One- and two-photon Jaynes–Cummings model: sixth level of a sector

A doublet (σz = ±1, σ₊ = σ₋† = |↑⟩⟨↓|) couples to an untruncated oscillator a. In units of a's quantum,
H = a†a + σz + 0.2(a²σ₊ + a†²σ₋) + 0.4(aσ₊ + a†σ₋).
Enclose the sixth-lowest eigenvalue E among the states that H connects to |1,↓⟩ (one quantum).

Bounds are rounded outwards (lower ones down, upper ones up). Gaps come from the printed numbers.

a²σ₊ annihilates |1,↓⟩, and aσ₊ and a†²σ₋ alternately generate |1,↓⟩, |0,↑⟩, |2,↓⟩, |1,↑⟩, |3,↓⟩, …. In this chain d(n) = ⟨n|H|n⟩ and β(n) = ⟨n−1|H|n⟩², counting sites from 0.
|j+1,↓⟩: d(2j) = (j+1) − 1 = j, β(2j) = 0.04j(j+1).
|j,↑⟩: d(2j+1) = j + 1, β(2j+1) = 0.16(j+1).
Thus d = 0, 1, 1, 2, 2, 3, 3, 4, … and β = 0, 0.16, 0.08, 0.32, 0.24, 0.48, 0.48, 0.64, ….

For any weight q > 0, a link can lower the energy by at most qψ(n)² + (β/q)ψ(n−1)², by a completed square. So H ≥ diag R, with R(n) = d(n) − q(n) − β(n+1)/q(n+1) and q(0) = 0. For the tail, q(2j) = 0.32(j+1) and q(2j+1) = 0.32(j+1) give, for n ≥ 1,
R(2j) = j − 0.32(j+1) − 0.5 = 0.68j − 0.82,
R(2j+1) = j + 1 − 0.32(j+1) − 0.125(j+1) = 0.555j + 0.555.
Beyond site 12, R(n) ≥ R(13) = 3.885 ≥ x = 2.517, so there the pivots of H − x, eliminated inwards by p(n) = d(n) − x − β(n+1)/p(n+1), are at least q(n). From q(13) = 2.24, rounding down:
p(12): 3.483 − 1.12/2.24 → 2.983
p(11): 3.483 − 1.68/2.983 → 2.919
p(10): 2.483 − 0.96/2.919 → 2.154
p(9): 2.483 − 1.2/2.154 → 1.925
p(8): 1.483 − 0.8/1.925 → 1.067
p(7): 1.483 − 0.8/1.067 → 0.733
p(6): 0.483 − 0.64/0.733 → −0.391
p(5): 0.483 + 0.48/0.391 → 1.71
p(4): −0.517 − 0.48/1.71 → −0.798
p(3): −0.517 + 0.24/0.798 → −0.217
p(2): −1.517 + 0.32/0.217 → −0.043
p(1): −1.517 + 0.08/0.043 → 0.343
p(0): −2.517 − 0.16/0.343 → −2.984
With five negative pivots, Sylvester's law of inertia allows at most five levels below x, so E ≥ 2.517.

Cutting the chain after site 12 can only raise each level (Ritz). At x = 2.519, rounding up:
p(12): 3.481 → 3.481
p(11): 3.481 − 1.68/3.481 → 2.999
p(10): 2.481 − 0.96/2.999 → 2.161
p(9): 2.481 − 1.2/2.161 → 1.926
p(8): 1.481 − 0.8/1.926 → 1.066
p(7): 1.481 − 0.8/1.066 → 0.731
p(6): 0.481 − 0.64/0.731 → −0.394
p(5): 0.481 + 0.48/0.394 → 1.7
p(4): −0.519 − 0.48/1.7 → −0.801
p(3): −0.519 + 0.24/0.801 → −0.219
p(2): −1.519 + 0.32/0.219 → −0.057
p(1): −1.519 + 0.08/0.057 → −0.115
p(0): −2.519 + 0.16/0.115 → −1.127
Six are negative, so E < 2.519.

Likewise, with more digits and enough sites to converge, for levels 1 to 7:
level | uncoupled | lower | upper
1 | 0 | −0.1497 | −0.1496
2 | 1 | 0.6082 | 0.6083
3 | 1 | 1.1974 | 1.1975
4 | 2 | 1.4598 | 1.4599
5 | 2 | 2.1267 | 2.1268
6 | 3 | 2.5184 | 2.5185
7 | 3 | 2.9788 | 2.9789
Levels 3 and 4 stay at least 0.262 apart.

Levels 5 to 7 have the mean spacing D ≈ 0.426. Each row is a separate certificate, whose pivots keep more digits than the worked ones.
last site kept | lower (pivots) | upper (chain cut there) | gap/D | time
5 | 1.22 (tail) | 3.40 | 5.1 | 4 ms
6 | 1.90 (tail) | 2.74 | 2.0 | 4 ms
8 | 2.511 | 2.541 | 0.070 | 4 ms
10 | 2.5176 | 2.5196 | 0.0047 | 6 ms
13 | 2.5184136 | 2.5184182 | 1.1e-5 | 5 ms
15 | 2.518415674 | 2.518415710 | 8.5e-8 | 4 ms
(tail): set by the least R further out.

The uncertified eigenvector's largest weights are 45% on |1,↑⟩, 17% on |3,↓⟩ and 10% on |3,↑⟩, with ⟨a†a⟩ ≈ 2.26 and ⟨σz⟩ ≈ 0.201.